Lower bounds from smaller clusters, for charges (+2, −2, +2, −1) of masses (5, 3, 1, 1)

Four point charges move in continuous three-dimensional space, with H = Σ pᵢ²/2mᵢ + Σᵢ<ⱼ qᵢqⱼ/rᵢⱼ and ħ = 1. Particles 1 to 4 have charges +2, −2, +2, −1 and masses 5, 3, 1, 1. E is the bottom of the spectrum, at zero total momentum. Labels such as 12 name groups of particles. Bound E by splitting H.

Bounds are rounded outwards (lower ones down, upper ones up). Gaps, and percentages of them, come from the printed numbers.

If H is split into pieces, E is at least the sum of their ground energies. An attraction −g/r with kinetic energy νk²/2, where the momentum k is conjugate to the separation, has the ground energy −g²/(2ν). An isolated pair has ν = 1/mᵢ + 1/mⱼ:
attracting pairs | g | ν | energy alone
12 | 4 | 8/15 | −15
14 | 2 | 1.2 | −5/3
23 | 4 | 4/3 | −6
34 | 2 | 2 | −1

Drop the repulsions (13, 24) and divide each particle's kinetic energy equally among its attractions. Rounded down, the pairs get ν₁₂ = 4/15; ν₁₄ = 0.6; ν₂₃ = 2/3; ν₃₄ = 1, so E ≥ −½[16/(4/15) + 4/0.6 + 16/(2/3) + 4/1] ≥ −47.334. Better, particle 1 gives all to 12; 2 gives all to 12; 3 gives all to 23; 4 gives 0.5 to 14 and 0.5 to 34. Then ν₁₂ = 8/15; ν₁₄ = ν₃₄ = 0.5; ν₂₃ = 1, and E ≥ −½[16/(8/15) + 2 × 4/0.5 + 16/1] = −31.000.

At zero total momentum p₁ can be eliminated, and any combination Σcₙpₙ with cⱼ − cᵢ = 1 (and c₁ = 0) is conjugate to the separation of i and j. A semidefinite program picks
k₁₂ = p₂ + 0.55p₃ + 0.37p₄, ν₁₂ = 0.518
k₁₄ = 0.05p₂ + 0.15p₃ + p₄, ν₁₄ = 0.732
k₂₃ = −0.1p₂ + 0.9p₃ + 0.17p₄, ν₂₃ = 1.123
k₃₄ = −0.02p₂ − 0.35p₃ + 0.65p₄, ν₃₄ = 0.837
To three decimals, Σνk² is 0.531p₂² + 1.185p₃² + 1.189p₄² + 0.39p₂·p₃ + 0.397p₂·p₄ + 0.393p₃·p₄, and twice the kinetic energy is 0.533p₂² + 1.2p₃² + 1.2p₄² + 0.4p₂·p₃ + 0.4p₂·p₄ + 0.4p₃·p₄. Unrounded, the latter minus the former is positive semidefinite. So E ≥ −½[16/0.518 + 4/0.732 + 16/1.123 + 4/0.837] ≥ −27.690.

A triple can also keep part of a repulsion. Each takes a positive part of the kinetic form, which fixes its three ν (rounded here, with their shares of the isolated values; the rest of each is spent in triples that lack that pair). Its energy is at least inf (hφ)/φ for its Hamiltonian h and any φ > 0 (Barta). Here log φ is a polynomial of 255 terms in compactified distances, and Bernstein expansions verify the infimum. With optimized shares:
124: potential −1.28/r₁₂ − 1.86/r₁₄ + 1.86/r₂₄, with ν₁₂ = 0.1707 (32%), ν₁₄ = 0.3669 (31%), ν₂₄ = 0.1193 (8.9%). Its pair 12 alone would have −4.799, and the triple is above −4.8377.
123: potential −2.72/r₁₂ − 3.88/r₂₃ + 3.84/r₁₃, with ν₁₂ = 0.3626 (68%), ν₂₃ = 0.7552 (57%), ν₁₃ = 0.3753 (31%). Its pair 12 alone would have −10.20, and the triple is above −10.2899.
234: potential −0.12/r₂₃ − 1.02/r₃₄ + 0.14/r₂₄, with ν₂₃ = 0.2438 (18%), ν₃₄ = 1.0182 (51%), ν₂₄ = 0.2655 (20%). Its pair 34 alone would have −0.5109, and the triple is above −0.5181.
134: potential −0.14/r₁₄ − 0.98/r₃₄ + 0.16/r₁₃, with ν₁₄ = 0.2542 (21%), ν₃₄ = 0.9783 (49%), ν₁₃ = 0.2351 (20%). Its pair 34 alone would have −0.4909, and the triple is above −0.4936.
So E ≥ −4.8377 − 10.2899 − 0.5181 − 0.4936 ≥ −16.140.

From above, the separately calculated fragments 12 + 34 give E ≤ −16.000, which 200 correlated Gaussians don't improve. Relative to that energy:
pieces | E ≥ | gap | seconds
pairs, equal shares | −47.334 | 196% | –
pairs, tuned shares | −31.000 | 94% | –
pairs, mixed momenta | −27.690 | 73% | 0.03
triples | −16.140 | 0.88% | 74
Thus −16.140 ≤ E ≤ −16.000, from the row for triples. Triples close 99% of the gap that pairs leave.

The rest is uncertified. The triples' own trial energies add up to −16.003, so up to about 98% of their gap comes from bounding them, and the rest from the splitting. With the repulsions dropped, the best triples would give about −27.2. The last column is the loss, relative to |E|, of the best splitting without that triple and its copies.
triple | loss without it
124 | 8.5%
123 | 39%
234 | under 0.5%
134 | under 0.5%